The best shape of cluster for the t–J model on the tetragonal lattice of chains at n = 1/4

Spin-½ electrons move on an infinite three-dimensional lattice, and the operators c are projected so that no site is doubly occupied. The bond vectors, in the lattice basis, are of two types:
  α (chains): (1,0,0), with t = 1, J = 0.5
  β (between chains): (0,1,0), (0,0,1), with t = 0.3, J = 0.04
Each site has six bonds.

  H = Σ_bonds [−t T_ij + J(S_i·S_j − (1/4) n_i n_j)],

with T_ij = Σ_σ (c†_iσ c_jσ + h.c.), n_i = n_i↑ + n_i↓ and S_i the spin at i. There are n = 1/4 electrons per site, and e is the ground-state energy per site.

Which of these clusters of six sites gives the highest lower bound on e? Sites are named by position, so 100 is the site at (1,0,0).
  (a) 000 001 002 010 012 110
  (b) 010 011 012 021 101 111
  (c) 000 001 002 011 101 201
  (d) 011 101 110 111 112 211
  (e) 011 101 111 200 201 300
  (f) 000 001 002 010 011 110
  (g) 010 100 110 200 210 300
  (h) 010 100 110 200 210 310
  (i) 000 001 100 101 200 201

Bounds are rounded outwards (lower ones down, upper ones up). Gaps come from the printed numbers.

Averaging a ground state over the lattice's symmetries keeps its energy and gives equivalent terms equal means. So if a cluster operator h has the same total coefficient, for each type of term, as one cell of H − μ Σ n_i, then e − 0.25μ = ⟨h⟩, which is at least the lowest level λ of h over all sectors of particle number and Sᶻ. Each bound has its own best μ, and a cluster's means refer to a mixture of the lowest states of h with the right density. A cell has one α bond and two β bonds, so with the sites numbered as listed, equal weights are:
cluster | bonds | shape | weight of a bond (α, β) | of a site
(a) | α 46, β 12 14 23 35 | path | 1, 1/2 | 1/6
(b) | α 26, β 12 23 24 56 | tree | 1, 1/2 | 1/6
(c) | α 25 56, β 12 23 24 | tree | 1/2, 2/3 | 1/6
(d) | α 14 46, β 24 34 45 | star | 1/2, 2/3 | 1/6
(e) | α 13 25 46, β 23 45 | path | 1/3, 1 | 1/6
(f) | α 46, β 12 14 23 25 45 | 4-ring, two dangling sites | 1, 2/5 | 1/6
(g) | α 13 24 35 46, β 23 45 | 4-ring, two dangling sites | 1/4, 1 | 1/6
(h) | α 13 24 35 56, β 23 45 | 4-ring, two dangling sites | 1/4, 1 | 1/6
(i) | α 13 24 35 46, β 12 34 56 | two 4-rings | 1/4, 2/3 | 1/6

Upper bounds come from trial states. Uncorrelated sites, filled at random, have energy −29/3200. A Fermi sea with one fixed spin direction on each site (a net spin of 0.12 per site) gives e ≤ −0.4930. Separate rods holding 2/3 of the bonds, in matrix-product states of bond dimension 120, give e ≤ −0.4912. A gap is the distance from a lower bound to −0.4930, relative to the energy −29/3200 + 0.4930 ≈ 0.4839 gained over the uncorrelated sites.

Each bound is at its best μ. N lists the particle numbers in one optimal mixture, with uncertified probabilities.
cluster | equal weights | optimized weights | gap | N | seconds
(a) | −1.1336 | −0.7730 | 58% | 1 (0.50), 2 (0.50) | 0.2
(b) | −1.0925 | −0.7456 | 52% | 1 (0.50), 2 (0.50) | 0.1
(c) | −0.9105 | −0.7318 | 49% | 1 (0.50), 2 (0.50) | <0.1
(d) | −0.9046 | −0.7260 | 48% | 1 (0.50), 2 (0.50) | 0.1
(e) | −0.7788 | −0.7491 | 53% | 1 (0.50), 2 (0.50) | <0.1
(f) | −1.1234 | −0.7607 | 55% | 1 (0.50), 2 (0.50) | 0.1
(g) | −0.7927 | −0.7312 | 49% | 1 (0.50), 2 (0.50) | 0.1
(h) | −0.7923 | −0.7292 | 49% | 1 (0.50), 2 (0.50) | 0.1
(i) | −0.7412 | −0.7255 | 48% | 1 (0.50), 2 (0.50) | 0.1

Cluster (i) is best either way. Reweighting helps (f) most, by 0.3627.

The weights of (a), at μ = −2.81, round to
  h = −T_46 − 0.2 T_12 − 0.17 T_14 − 0.16 T_23 − 0.07 T_35 + 0.5 S_4·S_6 + 0.05 S_1·S_2 − 0.02 S_1·S_4 + 0.08 S_2·S_3 − 0.03 S_3·S_5 − 0.125 n_4 n_6 + 0.02 n_1 n_2 − 0.05 n_1 n_4 + 0.04 n_2 n_3 − 0.03 n_3 n_5 + 0.27 n_1 + 0.26 n_2 + 0.17 n_3 + 1.11 n_4 + 0.05 n_5 + 0.95 n_6.
With 0, 1, 2, … electrons the lowest levels are about 0.00, −0.071, −0.070, −0.01, 0.20, 0.70, 2.22. The proved minimum gives e ≥ −0.0708 − 2.81 × 0.25 = −0.7733. A separate certificate, not shown, has less rounded coefficients, and its own minimum over all particle numbers gives −0.7730.

For (i), at μ = −2.26, h is the sum over rows of the coefficient times the average of the operators.
operators | equal share | mean at equal shares (uncertified) | optimized coefficient, rounded
T_ij on β bonds, total −0.6:
  T_12, T_56 | 2/3 | 0.39 | −0.04
  T_34 | 1/3 | 0.53 | −0.56
S_i·S_j on β bonds, total 0.08:
  S_1·S_2, S_5·S_6 | 2/3 | −0.01 | −0.17
  S_3·S_4 | 1/3 | −0.04 | 0.25
n_i n_j on β bonds, total −0.02:
  n_1 n_2, n_5 n_6 | 2/3 | 0.01 | 0.28
  n_3 n_4 | 1/3 | 0.06 | −0.3
n_i, total 2.26:
  n_1, n_2, n_5, n_6 | 2/3 | 0.21 | 0.6
  n_3, n_4 | 1/3 | 0.33 | 1.66
The terms that leave no choice add −(T_13 + T_24 + T_35 + T_46)/4 + 0.5(S_1·S_3 + S_2·S_4 + S_3·S_5 + S_4·S_6)/4 − 0.125(n_1 n_3 + n_2 n_4 + n_3 n_5 + n_4 n_6)/4.
The levels are about 0.00, −0.160, −0.161, 0.04, 0.30, 0.80, 1.83. The proved minimum gives e ≥ −0.1606 − 2.26 × 0.25 = −0.7256. A separate certificate with less rounded coefficients gives −0.7255. Equal weights let ⟨T_34⟩ exceed ⟨T_12⟩ by 0.14, and the optimum brings both to about 0.45.

The gap 0.2325 of (i) splits among the terms of H by the difference of their uncertified means:
term | coefficient per site | mean in the bound | in the best trial state | part of the gap
T_ij on α bonds | −1 | 0.4402 | 0.4096 | 0.0306
T_ij on β bonds | −0.6 | 0.4513 | 0.1390 | 0.1874
S_i·S_j on α bonds | 0.5 | −0.0191 | 0.0051 | 0.0121
Three smaller terms, not listed, make up 0.0023. These approximate parts add up to 0.2324.

Two shapes can share H, each adding its own λ. Pairing (i) with (d) gives −0.7233, with (b) −0.7254 and with (c) −0.7254, and pairing it with (a), (e), (f), (g) or (h) gains nothing at this precision.

Result: −0.7233 ≤ e ≤ −0.4930, a gap of 48%. The lower bound comes from pairing (i) with (d), by a separate certificate that is not shown.

With J tripled, the optimized bounds become (a) −0.7755, (b) −0.7581, (c) −0.7558, (d) −0.7536, (e) −0.7646, (f) −0.7663, (g) −0.7613, (h) −0.7612 and (i) −0.7587, so now (d) is best.